Closed-walk bounds for the Γ-matrix Kitaev model on a modulated diamond lattice, K = (1, 2, 3, 2)

Spins 3/2, each with five anticommuting Hermitian matrices Γ that square to 1, sit on an infinite diamond lattice with a periodic pattern of couplings. Its 3D cell has four sites (A, B1, B2, C), and C(0,0,−1) is C shifted by (0,0,−1) cells. Each cell's eight bonds form four symmetry classes:
class 1, K₁ = 1: A–B1, A–B2 (making three-site paths)
class 2, K₂ = 2: B1–C, B2–C(0,0,−1) (making three-site paths)
class 3, K₃ = 3: A–B1(−1,0,0), A–B2(0,−1,0) (making three-site paths)
class 4, K₄ = 2: B1–C(0,−1,0), B2–C(−1,0,−1) (making three-site paths)
A site uses a different Γ for each of its bonds in H = Σ K ΓᵢΓⱼ. Bound the ground-state energy per site, e, without assuming a flux sector.

Bounds are rounded outwards (lower ones down, upper ones up). Gaps come from the printed bounds.

Kitaev's mapping turns H into free Majorana fermions with conserved bond signs uᵢⱼ = −uⱼᵢ = ±1. For the best signs, e = −⟨|ε|⟩/2, averaged over the eigenvalues ε of Mᵢⱼ = iKuᵢⱼ. Row sums show |ε| ≤ 8. The moments μₙ = ⟨εⁿ⟩ count closed walks, and odd loops cancel against their reverses. Let w₁, w₂, w₃, w₄ be the mean product of iu around these loops, from −1 (π flux) to 1:
w₁: A–B2–A(0,1,0)–B1(−1,1,0)–C(−1,0,0)–B1(−1,0,0), two hexagons a cell
w₂: A–B1–C(0,−1,0)–B2(0,−1,1)–C(−1,−1,0)–B1(−1,0,0), two hexagons a cell
w₃: A–B1–C–B2(0,0,1)–C(−1,0,0)–B1(−1,0,0), two hexagons a cell
w₄: A–B1–C–B1(0,1,0)–A(0,1,0)–B2, two hexagons a cell
With ΣK² = 20 at A, 18 at B1 and 16 at C,
  μ₂ = 18
  μ₄ = 538
  μ₆ = 18696 + 648w₁ + 288w₂ + 288w₃ + 72w₄
  μ₈ = 702382 + 63936w₁ + 30720w₂ + 30720w₃ + 8640w₄ + 7108v
where −1 ≤ v ≤ 1 averages the twelve further loops a cell that 8 steps can trace.

Cauchy–Schwarz gives e ≥ −√μ₂/2 ≥ −2.1214. An even polynomial that touches t = |ε| from above at 3 and 6 uses more:
  32076 + 6075t² − 108t⁴ + t⁶ − 26244t = (t − 3)²(t − 6)²(99 + 18t + t²) ≥ 0.
Averaging gives 26244⟨|ε|⟩ ≤ 102018 + 648w₁ + 288w₂ + 288w₃ + 72w₄, which is at most 103314, at w₁ = 1, w₂ = 1, w₃ = 1 and w₄ = 1. So e ≥ −17219/8748 > −1.9684.

For a trial sector, take u = 1 along each bond as listed, but −1 on B1–C and A–B2(0,−1,0), repeated in every cell. Then w₁ = 1, w₂ = 1, w₃ = 1 and w₄ = 1, and this sector has μ₄ = 538 and μ₆ = 19992. Hölder's inequality gives e ≤ −√(μ₂³/μ₄)/2 ≤ −1.6462, and polynomials under |ε| of degree 8, 12 and 32 give −1.8118, −1.8650 and −1.9075. An uncertified band sum is −1.9140.

Any even polynomial above |ε| on [0, 8] bounds e from below once every loop is given its worst flux. A linear program picks one of each degree, and Sturm's theorem checks it. The last two columns describe the uncertified optimum, and like the gap they use the loop relations.
degree | loop types | e ≥ | with loop relations | relative gap to −1.9075 | touches at t | w₁, w₂, w₃, w₄
2 | 0 | −2.1214 | −2.1214 | 11% | 4.2 | –
4 | 0 | −2.0264 | −2.0264 | 6.2% | 3.7, 8.0 | –
6 | 4 | −1.9664 | −1.9664 | 3.1% | 2.9, 6.3 | 1, 1, 1, 1
8 | 13 | −1.9541 | −1.9486 | 2.2% | 2.5, 5.7, 8.0 | 1, 1, 1, 1
10 | 61 | −1.9439 | −1.9357 | 1.5% | 2.1, 5.0, 7.2 | 1, 1, 1, 1
12 | 283 | −1.9439 | −1.9303 | 1.2% | 2.0, 4.6, 6.7, 8.0 | 1, 1, 1, 1
The 9326 loop relations at degree 12 are among the linear inequalities that follow when two loops' signs fix that of a third.

The best lower bound is the table's entry for degree 12 with loop relations, from a separate polynomial that isn't printed. So −1.9303 ≤ e ≤ −1.9075. At degree 12 with the loop relations, w₁ ≤ −0.16 would force e ≥ −1.9074, so over 42% of those hexagons have zero flux. The 0.0228 between the bounds is too wide for this energy argument to fix the sign of w₁, w₂ or w₃. Only w₁, w₂ and w₃ were tested in this way.